Two-dimensional H in an anisotropic trap: a lower bound from the local energy, built term by term

An electron moves in the xz plane at distance r from a charge 1 fixed at the origin, and at distance ρ from the z axis. A harmonic trap centred on the origin has frequency 5 along z and 1.5 across. E is the ground-state energy. In atomic units
  H = −∇²/2 + V, with V = −1/r + 9ρ²/8 + 25z²/2.
A large variational calculation gives E ≈ −0.69503 (computed). The task is to prove a lower bound without a basis set.

The configurations are 0 ≤ ρ ≤ r, and V = −1/r + 25r²/2 − 91ρ²/8. The lowest state is unique and has no nodes, so it is a function of r and ρ². With Δ = ∇², off the axis,
  |∇r|² = 1, |∇ρ|² = 1, ∇r·∇ρ = ρ/r, Δr = 1/r, Δρ = 0.

The local energy of φ = exp(−S) is
  W = Hφ/φ = V + ΔS/2 − |∇S|²/2.
For any state ψ of this form, integration by parts gives ⟨ψ|H − W|ψ⟩ = ∫|∇ψ − ψ∇φ/φ|²/2 ≥ 0, so E ≥ inf W (Barta's inequality). Here S must be finite inside the region. It may have cusps, but no kink across a line, which would add a delta function to W. W is concave in the coefficients of S, so optimizing them is a convex problem with one constraint for each configuration, and only a few constraints are active. Adding a multiple of f to S changes W at the rate Δf/2 − ∇S·∇f. It can raise the best bound by at most its coefficient times the sum of these rates, weighted by the active constraints' Lagrange multipliers. Limits are for ε → 0⁺. Where W diverges, the constraint is that its leading coefficient is not negative, and the rates are those of that coefficient. The rates use the printed coefficients. Multipliers and optimized values are only computed. The multipliers add up to 1, apart from those where W diverges, and negligible ones are left out. “Proved” means that W ≥ the bound, with its denominators cleared, was verified rigorously for all configurations by Bernstein subdivision. Proved bounds are rounded down, and the gaps and their percentages come from the bounds and E as printed.

Start with S = αr, for which
  W = (α − 2)/(2r) − α²/2 + 25r²/2 − 91ρ²/8.
With α = 2.1, E ≥ −1.94 is proved, which leaves a gap of 1.2 to the computed E.
At the optimum, the active constraint is:
  (1) r = 0.24, ρ = 0.24 (perpendicular to the axis): W = −α²/2 + 25α/12 − 7691/1875, multiplier 1
Constraint (1) lies on r = ρ, where
  W = (α − 2)/(2ρ) − α²/2 + 9ρ²/8.

Each new term comes from a scan of simple ones, with constants sized from the variational wave function. Every candidate in turn is added, with all the coefficients roughly optimized, and one is picked by how much of the gap it closes, with a penalty for a long Δf. The other candidates shown are sampled afterwards, favouring those that gain, but leaving out any that beat it or nearly tie. Pairs of the candidates shown are tried too, though some may be skipped. A pair is kept only if it looks clearly better than those tried that include the term picked and have no tiny coefficient. The search also tries dropping a term that it added earlier, or changing any constant in it. These tries are reported only when they are adopted.

Round 1. About 60 candidates are tried for a term βf, including these:
  f = ρ²/(1 + r)², Δf = 2/(1 + r)² − 10ρ²/(r(1 + r)³) + 6ρ²/(1 + r)⁴.
  f = ρ⁶/r⁵, Δf = 30ρ⁴/r⁵ − 35ρ⁶/r⁷.
  f = r²/(1 + r), Δf = 4/(1 + r) − 5r/(1 + r)² + 2r²/(1 + r)³.
  f = (r² − ρ²)/(0.5 + r²), Δf = 4(1 − 8r² + 12ρ² − 4r⁴ + 8r²ρ²)/(1 + 2r²)³.
  f = r² − ρ², Δf = 2.
  f = r²/(0.3 + r), Δf = 4/(0.3 + r) − 5r/(0.3 + r)² + 2r²/(0.3 + r)³.
  f = ρ⁴/(0.5 + r²), Δf = 12ρ²/(0.5 + r²) − 20ρ⁴/(0.5 + r²)² + 8r²ρ⁴/(0.5 + r²)³.
With all the coefficients optimized again:
  f | rate at (1) | best β | bound
  ρ²/(1 + r)² | −0.43 | −0.47 | −1.75
  ρ⁶/r⁵ | −13 | −0.013 | −1.84
  r²/(1 + r) | 0.52 | 0.27 | −1.83
  (r² − ρ²)/(0.5 + r²) | 1.8 | 0.24 | −1.55
  r² − ρ² | 1 | 1.1 | −1.38
  r²/(0.3 + r) | 0.56 | 0.11 | −1.88
  ρ⁴/(0.5 + r²) | 0.32 | 0.24 | −1.86
Keep r² − ρ², so that S = αr + β(r² − ρ²).
With β = 0.8 and α = 2.1, E ≥ −1.38 is proved, which leaves a gap of 0.68.
At the optimum, the active constraint is:
  (1) r = 0.205, ρ = 0 (along the axis): multiplier 1
Constraint (1) lies on ρ = 0, where
  W = (α − 2)/(2r) + β + 25r²/2 − (α + 2βr)²/2.

Round 2. About 60 candidates are tried for a term γf, including these:
  f = r², Δf = 4.
  f = (r² − ρ²)²/(0.3 + r)², Δf = 1200(9r + 15r² + 45ρ² + 100rρ²)(r² − ρ²)/(r(3 + 10r)⁴).
  f = ln(0.2 + r² − ρ²), Δf = 2/(0.2 + r² − ρ²) − 4r²/(0.2 + r² − ρ²)² + 4ρ²/(0.2 + r² − ρ²)².
  f = ln(0.5 + r²), Δf = 8/(1 + 2r²)².
  f = ρ⁶/r⁵.
  f = ρ⁴/r³, Δf = 12ρ²/r³ − 15ρ⁴/r⁵.
  f = ρ²/(1 + r), Δf = 2/(1 + r) − 5ρ²/(r(1 + r)²) + 2ρ²/(1 + r)³.
With all the coefficients optimized again:
  f | rate at (1) | best γ | bound
  r² | 1.0 | 0.36 | −1.04
  (r² − ρ²)²/(0.3 + r)² | 0.21 | 1.0 | −1.17
  ln(0.2 + r² − ρ²) | −1.4 | −0.21 | −1.10
  ln(0.5 + r²) | 1.6 | 0.20 | −1.12
  ρ⁶/r⁵ | 0 | no gain (meaning under about 1% of what is left to gain)
  ρ⁴/r³ | 0 | no gain
  ρ²/(1 + r) | 0.83 | 0.57 | −1.00
Keep ρ²/(1 + r), so that S = αr + β(r² − ρ²) + γρ²/(1 + r).
With γ = 0.6, β = 1.33 and α = 2, E ≥ −1.01 is proved, which leaves a gap of 0.31.
At the optimum, the active constraints are:
  (1) r = 0.3, ρ = 0 (along the axis): multiplier 0.59
  (2) r = 0.5, ρ = 0.5 (perpendicular to the axis): W = −α²/2 − 5αγ/9 − 25γ²/162 + α + β + 5γ/27 − 55/32, multiplier 0.41
  (3) r = ε, ρ = 0 (at the origin, along the axis): εW → α/2 − 1, multiplier 2.4

Round 3. About 60 candidates are tried for a term δf, including these:
  f = ln(0.05 + r²), Δf = 80/(1 + 20r²)².
  f = r/(0.1 + ρ²), Δf = 1/(r(0.1 + ρ²)) − 2r/(0.1 + ρ²)² − 4ρ²/(r(0.1 + ρ²)²) + 8rρ²/(0.1 + ρ²)³.
  f = ρ²/(0.1 + ρ²), Δf = 2/(0.1 + ρ²) − 10ρ²/(0.1 + ρ²)² + 8ρ⁴/(0.1 + ρ²)³.
  f = (r² − ρ²)²/(1 + r)², Δf = 6(2r + r² + 3ρ² + 2rρ²)(r² − ρ²)/(r(1 + r)⁴).
  f = ρ²/(0.3 + ρ²), Δf = 2/(0.3 + ρ²) − 10ρ²/(0.3 + ρ²)² + 8ρ⁴/(0.3 + ρ²)³.
  f = ln(0.2 + r²), Δf = 20/(1 + 5r²)².
With all the coefficients optimized again:
  f | rates at (1), (2), (3) | weighted sum | best δ | bound
  ln(0.05 + r²) | −6.9, −6.7, 0 | −6.8 | −0.025 | −0.86
  r/(0.1 + ρ²) | −41, 5.1, 5 | −10 | −0.0022 | −0.98
  ρ²/(0.1 + ρ²) | 10, −3.4, 0 | 4.5 | 0.0038 | −0.99
  (r² − ρ²)²/(1 + r)² | 0.059, 0, 0 | 0.035 | 1.3 | −0.96
  ρ²/(0.3 + ρ²) | 3.3, −3.1, 0 | 0.68 | 0.025 | −0.98
  ln(0.2 + r²) | −1.0, −3.2, 0 | −1.9 | −0.14 | −0.76
Keep ln(0.2 + r²), so that S = αr + β(r² − ρ²) + γρ²/(1 + r) + δ ln(0.2 + r²).
With δ = −0.143, γ = 1.22, β = 1.857 and α = 2, E ≥ −0.758 is proved, which leaves a gap of 0.063.
At the optimum, the active constraints are:
  (1) r = 0.18, ρ = 0 (along the axis): multiplier 0.44
  (2) r = 0.74, ρ = 0.74 (perpendicular to the axis): multiplier 0.29
  (3) r = 0.57, ρ = 0 (along the axis): multiplier 0.14
  (4) r = 0.16, ρ = 0.16 (perpendicular to the axis): multiplier 0.13
  (5) r = ε, ρ = 0 (at the origin, along the axis): εW → α/2 − 1, multiplier 1.4

Round 4. About 55 candidates are tried for a term ηf, including these:
  f = ρ²/(1 + r)².
  f = ln(0.3 + ρ²), Δf = 2/(0.3 + ρ²) − 4ρ²/(0.3 + ρ²)².
  f = (r² − ρ²)²/(1 + r)².
  f = ln(0.5 + r²).
  f = ρ⁴/(0.3 + r)², Δf = 12ρ²/(0.3 + r)² − 18ρ⁴/(r(0.3 + r)³) + 6ρ⁴/(0.3 + r)⁴.
  f = r/(0.03 + ρ²), Δf = 1/(r(0.03 + ρ²)) − 2r/(0.03 + ρ²)² − 4ρ²/(r(0.03 + ρ²)²) + 8rρ²/(0.03 + ρ²)³.
  f = r/(0.1 + ρ²).
With all the coefficients optimized again:
  f | rates at (1), (2), (3), (4), (5) | weighted sum | best η | bound
  ρ²/(1 + r)² | 0.72, −0.90, 0.41, −0.16, 0 | 0.092 | 0.041 | −0.755
  ln(0.3 + ρ²) | 3.3, −4.8, 3.3, 0.51, 0 | 0.59 | 0.033 | −0.742
  (r² − ρ²)²/(1 + r)² | 0.071, 0, −0.52, 0, 0 | −0.042 | −0.24 | −0.749
  ln(0.5 + r²) | 1.9, −2.7, −3.8, 2.3, 0 | −0.18 | −0.043 | −0.753
  ρ⁴/(0.3 + r)² | 0, −1.9, 0, 0.26, 0 | −0.52 | −0.040 | −0.748
  r/(0.03 + ρ²) | −190, 6.9, −730, −6.7, 17 | −160 | −0.000037 | −0.754
  r/(0.1 + ρ²) | −15, 4.4, −86, −7.2, 5 | −11 | −0.00079 | −0.753
Keep ln(0.3 + ρ²), so that S = αr + β(r² − ρ²) + γρ²/(1 + r) + δ ln(0.2 + r²) + η ln(0.3 + ρ²).
With η = 0.03, δ = −0.14, γ = 1.107, β = 1.85 and α = 2, E ≥ −0.744 is proved, which leaves a gap of 0.049.
At the optimum, the active constraints are:
  (1) r = 0.18, ρ = 0.117 (at 41° to the axis): multiplier 0.57
  (2) r = 0.569, ρ = 0.295 (at 31° to the axis): multiplier 0.23
  (3) r = 0.66, ρ = 0.66 (perpendicular to the axis): multiplier 0.2
  (4) r = ε, ρ = 0 (at the origin, along the axis): εW → α/2 − 1, multiplier 1.3

Round 5. About 55 candidates are tried for a term ζf, including these:
  f = ln(0.2 + r² − ρ²).
  f = ρ⁴/(1 + r)², Δf = 12ρ²/(1 + r)² − 18ρ⁴/(r(1 + r)³) + 6ρ⁴/(1 + r)⁴.
  f = ρ²/(0.5 + r²), Δf = 2/(0.5 + r²) − 12ρ²/(0.5 + r²)² + 8r²ρ²/(0.5 + r²)³.
  f = ρ²/(0.03 + ρ²), Δf = 2/(0.03 + ρ²) − 10ρ²/(0.03 + ρ²)² + 8ρ⁴/(0.03 + ρ²)³.
  f = ρ², Δf = 2.
  f = (r² − ρ²)/(0.05 + r²), Δf = 2/(0.05 + r²) − 12r²/(0.05 + r²)² + 12ρ²/(0.05 + r²)² + 8r⁴/(0.05 + r²)³ − 8r²ρ²/(0.05 + r²)³.
  f = r²/(0.1 + r), Δf = 4/(0.1 + r) − 5r/(0.1 + r)² + 2r²/(0.1 + r)³.
With all the coefficients optimized again:
  f | rates at (1), (2), (3), (4) | weighted sum | best ζ | bound
  ln(0.2 + r² − ρ²) | 1.5, −7.4, 5, 0 | 0.15 | 0.0049 | −0.742
  ρ⁴/(1 + r)² | 0.048, 0.14, −0.37, 0 | −0.014 | no gain
  ρ²/(0.5 + r²) | 1.03, 0.201, −2.85, 0 | 0.063 | 0.023 | −0.742
  ρ²/(0.03 + ρ²) | −9.1, −6.0, −0.83, 0 | −6.7 | no gain
  ρ² | 0.674, 0.221, −2.26, 0 | −0.017 | no gain
  (r² − ρ²)/(0.05 + r²) | −3.9, −3.4, 2.1, 0 | −2.6 | −0.00072 | −0.741
  r²/(0.1 + r) | 0.86, −2.5, −1.7, 0 | −0.42 | −0.037 | −0.732
Keep r²/(0.1 + r), so that S = αr + β(r² − ρ²) + γρ²/(1 + r) + δ ln(0.2 + r²) + η ln(0.3 + ρ²) + ζr²/(0.1 + r).
With ζ = −0.04, η = 0.03, δ = −0.127, γ = 1.1, β = 1.847 and α = 2.006, E ≥ −0.734 is proved, which leaves a gap of 0.039.

So far, S = 2.006r + 1.847(r² − ρ²) + 1.1ρ²/(1 + r) − 0.127 ln(0.2 + r²) + 0.03 ln(0.3 + ρ²) − 0.04r²/(0.1 + r)
gives E ≥ −0.734. The gap is 3.1% of the first one. Optimized, all the terms give −0.732, and leaving out one that was added earlier would give:
  without r² − ρ²: −1.48
  without ρ²/(1 + r): −0.886
  without ln(0.2 + r²): −0.878
  without ln(0.3 + ρ²): −0.745

The search went further. Those steps are left out, as each gained little or was not proved, but they did lead to a better bound. The best one proved is E ≥ −0.727, which leaves a gap of 0.032, and comes from
  S = 2.0122r + 1.859(r² − ρ²) + 1.12ρ²/(1 + r) − 0.138 ln(0.2 + r²) + 0.03 ln(0.3 + ρ²) − 0.06r²/(0.1 + r) + 0.02r²/(0.2 + r²).